Sum-rule bounds on the π polarizability of 2-cyanothiophene

2-Cyanothiophene, C₅H₃NS, is the planar ring S–C(CN)–CH–CH–CH, numbered 1 to 5 in that order, with C6–N7 on C2. The ring atoms lie on a circle in the yz plane, with z pointing from its centre to S1 and numbers increasing from +z towards +y, and outside bonds are radial. It has S1–C2 = 1.73, C2–C3 = 1.40, C3–C4 = 1.41, C4–C5 = 1.39, C5–S1 = 1.71, C2–C6 = 1.41, C6–N7 = 1.16 and C–H = 1.09 Å. Ĥ is the Coulomb Hamiltonian of 8 π electrons (48 more are frozen) in 7 orbitals: π₁² π₂² π₃² π₄² of Hartree–Fock (RHF) in cc-pVDZ, and the 3 virtual π combinations closest to the STO-3G space. Its rounded integrals define a finite-basis problem, not the continuum one. Energies are in Eh, with totals counted from E(RHF) = −643.044 Eh. The Fock levels are π₁ −0.570 (25% on C2), π₂ −0.491 (36% on N7), π₃ −0.371 (52% on S1), π₄ −0.348 (33% on C2), π₅ 0.140 (26% on C5), π₆ 0.297 (40% on C4) and π₇ 0.403 (37% on C6). Percentages are uncertified weights of orbitals on atoms and, below, of vectors in excitations i → a of the RHF determinant (only the largest are listed).

ψ is the lowest of 490 ¹A′ states (in Cs). An excited state n, at ω above it, has strength s = |⟨n|Y|ψ⟩|², where Y sums the electrons' coordinates. Bound α_yy = 2Σs/ω, and likewise α_zz, in atomic units, from the sums m_k = Σsωᵏ, which are expectation values in ψ, and a sharp floor under ω. Bounds are rounded outwards. Widths are taken from the printed bounds; other table entries, intermediate steps and diagnostics use unrounded values.

Y takes ψ into 489 excited ¹A′ states, as 64% π₄ → π₅, 8.1% π₃ → π₆ and 4.7% π₄ → π₇. The lowest (53% π₃ → π₅) has ω ≥ Δ = 0.269. Both ψ and Δ come from an untimed diagonalization, and are then verified. The sums are m₀ = 6.42385, m₁ = 2.60348, m₂ = 1.12697 and m₃ = 0.530020. Putting every ω at Δ gives Unsöld's α_yy ≤ 2m₀/Δ = 12.848/0.269 ≈ 47.8. The mean is a₁ = m₁/m₀ = 0.40528, so by convexity α_yy ≥ 12.848/0.40528 ≈ 31.7. With the variance b₁² = m₂/m₀ − a₁² ≈ 0.01118, the worst case is a 2×2 matrix with elements a₁, b₁ and a* that has one level at Δ. That needs a* = 0.269 + 0.01118/(0.40528 − 0.269) ≈ 0.3510, so α_yy ≤ 12.848/(0.40528 − 0.01118/0.3510) ≈ 34.5. From m₃ the true element is a₂ ≈ 0.6149, and 12.848/(0.40528 − 0.01118/0.6149) > 33.18 is a lower bound again. In general the sums through m_2k fix k Lanczos steps, and α_yy = 2m₀/(a₁ − b₁²/(a₂ − b₂²/…)). As the derivatives of 1/ω alternate in sign, this is too low when cut off after a_k (Gauss), and too high when closed by the a* that puts a pole at Δ (Radau):
k | a_k | b_k | a* | α_yy ≥ | ≤ | width/middle
1 | 0.4053 | 0.1057 | 0.3510 | 31.7 | 34.5 | 8.5%
2 | 0.6149 | 0.2633 | 0.5318 | 33.18 | 33.62 | 1.3%
3 | 1.025 | 0.3602 | 0.5320 | 33.383 | 33.455 | 0.22%
4 | 1.080 | 0.4739 | 0.6790 | 33.413 | 33.430 | 0.051%
5 | 1.223 | 0.5422 | 0.8091 | 33.4202 | 33.4245 | 0.013%

The 5 steps take 2 ms. At k = 2, Gauss puts the rounded strengths 5.473 at 0.361 and 0.951 at 0.659, and Radau 1.484 at 0.269, 4.733 at 0.428 and 0.207 at 0.855. The uncertified spectrum's main lines are 2.75 at 0.331 (59% π₄ → π₅), 0.596 at 0.352 (22% π₄ → π₅) and 1.47 at 0.434 (49% π₃ → π₆). Radau's pole at Δ gives 33% of its bound, but the real level only 5.1% of α_yy. The upper side has 45% of the unrounded slack. The oscillator strengths sum to 2m₁ = 5.21, against 8 active electrons.

Z takes ψ into 489 excited ¹A′ states, as 52% π₃ → π₅, 23% π₄ → π₆ and 5.4% π₃ → π₆. The lowest (53% π₃ → π₅) has ω ≥ Δ = 0.269. Here m₀ = 4.018, so α_zz ≤ 8.037/0.269 ≈ 29.9, and then:
k | a_k | b_k | a* | α_zz ≥ | ≤ | width/middle
1 | 0.4210 | 0.1132 | 0.3533 | 19.0 | 20.9 | 9.5%
2 | 0.5963 | 0.2732 | 0.5762 | 20.11 | 20.42 | 1.5%
3 | 0.8724 | 0.3682 | 0.7266 | 20.297 | 20.360 | 0.31%
4 | 1.155 | 0.4877 | 0.8237 | 20.331 | 20.347 | 0.079%

By each table's last row, the difference α_yy − α_zz lies in [13.0732, 13.0935], and its sign is settled at k = 1. At a frequency ν < 0.269, 2/ω becomes 1/(ω − ν) + 1/(ω + ν). At k = 5, the ν² coefficient of α_yy lies in [254.29, 255.17], and α_yy(ν) in:
ν | k = 1 | k = 2 | k = 5
0.081 | [33.0, 36.7] | [34.83, 35.54] | [35.186, 35.200]
0.16 | [37.5, 46.3] | [40.7, 43.3] | [41.75, 41.87]
0.24 | [48.8, 109.8] | [57.5, 86.9] | [63.1, 67.4]